Charge transfer with four strictly correlated electrons on 8 sites of a simple cubic lattice

A finite lattice model has four electrons, at most one per site. The sites are A (1,0,0), B (1,1,0), C (0,0,1), D (1,0,1), E (0,1,1), F (1,1,1), G (2,1,1), H (1,1,2). The Coulomb pair energy 60/r is rounded to w = 60, 42, 35, 30, 27 at squared distances r² = 1, 2, 3, 4, 5. For 0 ≤ x ≤ 0.8 the mean occupations are ρ = A 0.6, B 1 − x, C 0.2 + x, D 1 − x, E 0.3, F 0.5, G 0.3, H 0.1 + x. A plan is a mixture of configurations (lists of occupied sites) with these means, and V(x) is the least mean repulsion of any plan.

The pair energies are
   B  C  D  E  F  G  H
A 60 42 60 35 42 35 27
B    35 42 42 60 42 30
C       60 60 42 27 35
D          42 60 42 42
E             60 30 42
F                60 60
G                   42

Lower bounds. For a potential u on the sites, let c be the least of repulsion minus summed u over the 70 configurations. Averaging over a plan gives V(x) ≥ c + Σ u_i ρ_i(x), a line of slope u_C + u_H − u_B − u_D. Each u below is optimal at the stated x, and a configuration that attains c is in brackets.
1. At x = 0, u = (53, 49, 28, 71, 20, 63, 12, 0) has c = 281 − 193 = 88 (ABCF) and Σuρ = 198.5 − 92x, so V ≥ 286.5 − 92x.
2. At x = 0.8, u = (1, 4, 33, 33, 29, 40, 0, 8) has c = 229 − 63 = 166 (ACEG) and Σuρ = 73.7 + 4x, so V ≥ 239.7 + 4x.
3. Lines 1 and 2 cross at x ≈ 0.49, where u = (37, 33, 20, 55, 16, 55, 0, 0) has c = 281 − 145 = 136 (ABCF) and Σuρ = 146.5 − 68x, so V ≥ 282.5 − 68x.
4. Lines 1 and 3 cross at x ≈ 0.17, where u = (45, 41, 20, 63, 16, 63, 8, 0) has c = 281 − 169 = 112 (ABCF) and Σuρ = 173.7 − 84x, so V ≥ 285.7 − 84x.
5. Lines 2 and 3 cross at x ≈ 0.59, where u = (37, 33, 37, 52, 33, 52, 0, 0) has c = 281 − 159 = 122 (ABCF) and Σuρ = 150.5 − 48x, so V ≥ 272.5 − 48x.
6. Lines 2 and 5 cross at x ≈ 0.63, where u = (1, 4, 25, 33, 21, 40, 0, 0) has c = 229 − 47 = 182 (ACEG) and Σuρ = 68.9 − 12x, so V ≥ 250.9 − 12x.

Upper bounds. At both ends, and wherever the highest line changes, a plan attains it:
x = 0: 0.4 ABDF + 0.2 BDEG + 0.1 ABDE + 0.1 ABDH + 0.1 BCDF + 0.1 BCDG costs 0.4·324 + 0.2·240 + 0.1·281 + 0.1·261 + 0.1·299 + 0.1·248 = 286.5.
Lines 1 and 4, x = 0.8/8 = 0.1: 0.2 ABDF + 0.2 ABDH + 0.2 BCDF + 0.2 BDEG + 0.1 ABCF + 0.1 ADEG costs 0.2·324 + 0.2·261 + 0.2·299 + 0.2·240 + 0.1·281 + 0.1·244 = 277.3.
Lines 4 and 3, x = 3.2/16 = 0.2: 0.3 ABDH + 0.2 BCDF + 0.2 BDEG + 0.1 ABCF + 0.1 ACFG + 0.1 ADEF costs 0.3·261 + 0.2·299 + 0.2·240 + 0.1·281 + 0.1·248 + 0.1·299 = 268.9.
Lines 3 and 5, x = 10/20 = 0.5: 0.4 ACFH + 0.2 BCDH + 0.2 BDEG + 0.1 ABCF + 0.1 ADEG costs 0.4·248 + 0.2·244 + 0.2·240 + 0.1·281 + 0.1·244 = 248.5.
Lines 5 and 6, x = 21.6/36 = 0.6: 0.5 ACFH + 0.2 BCDH + 0.2 BDEG + 0.1 ACEG costs 0.5·248 + 0.2·244 + 0.2·240 + 0.1·229 = 243.7.
Lines 6 and 2, x = 11.2/16 = 0.7: 0.5 ACFH + 0.1 ACEG + 0.1 BCDH + 0.1 BCGH + 0.1 BDEH + 0.1 CDEG costs 0.5·248 + 0.1·229 + 0.1·244 + 0.1·211 + 0.1·240 + 0.1·261 = 242.5.
x = 0.8: 0.5 ACFH + 0.2 BCDH + 0.2 CEGH + 0.1 ACEG costs 0.5·248 + 0.2·244 + 0.2·236 + 0.1·229 = 242.9.
Mixing neighbouring plans attains it in between, so V is exact throughout. Its greatest sag below its end-to-end chord is 10.75, and relative to that the largest gap was 72% with 2 lines, 18% with 3 or 4 and 10% with 5.

At a kink two potentials are optimal, so their difference stops a combination of counts n from fluctuating:
x | slope | in every optimal plan
0.1 | −92 → −84 | 2n(FH) + n(EG) = 2
0.2 | −84 → −68 | n(CEH) = 1
0.5 | −68 → −48 | 17n(CE) − 3n(DF) = 14
0.6 | −48 → −12 | 12n(GH) − 7n(D) − 17n(B) − 24n(A) = −12, and also n(AB) = 1
0.7 | −12 → 4 | n(CEH) = 2
For any bias b between −48 and −12, V(x) − bx is least at x = 0.6.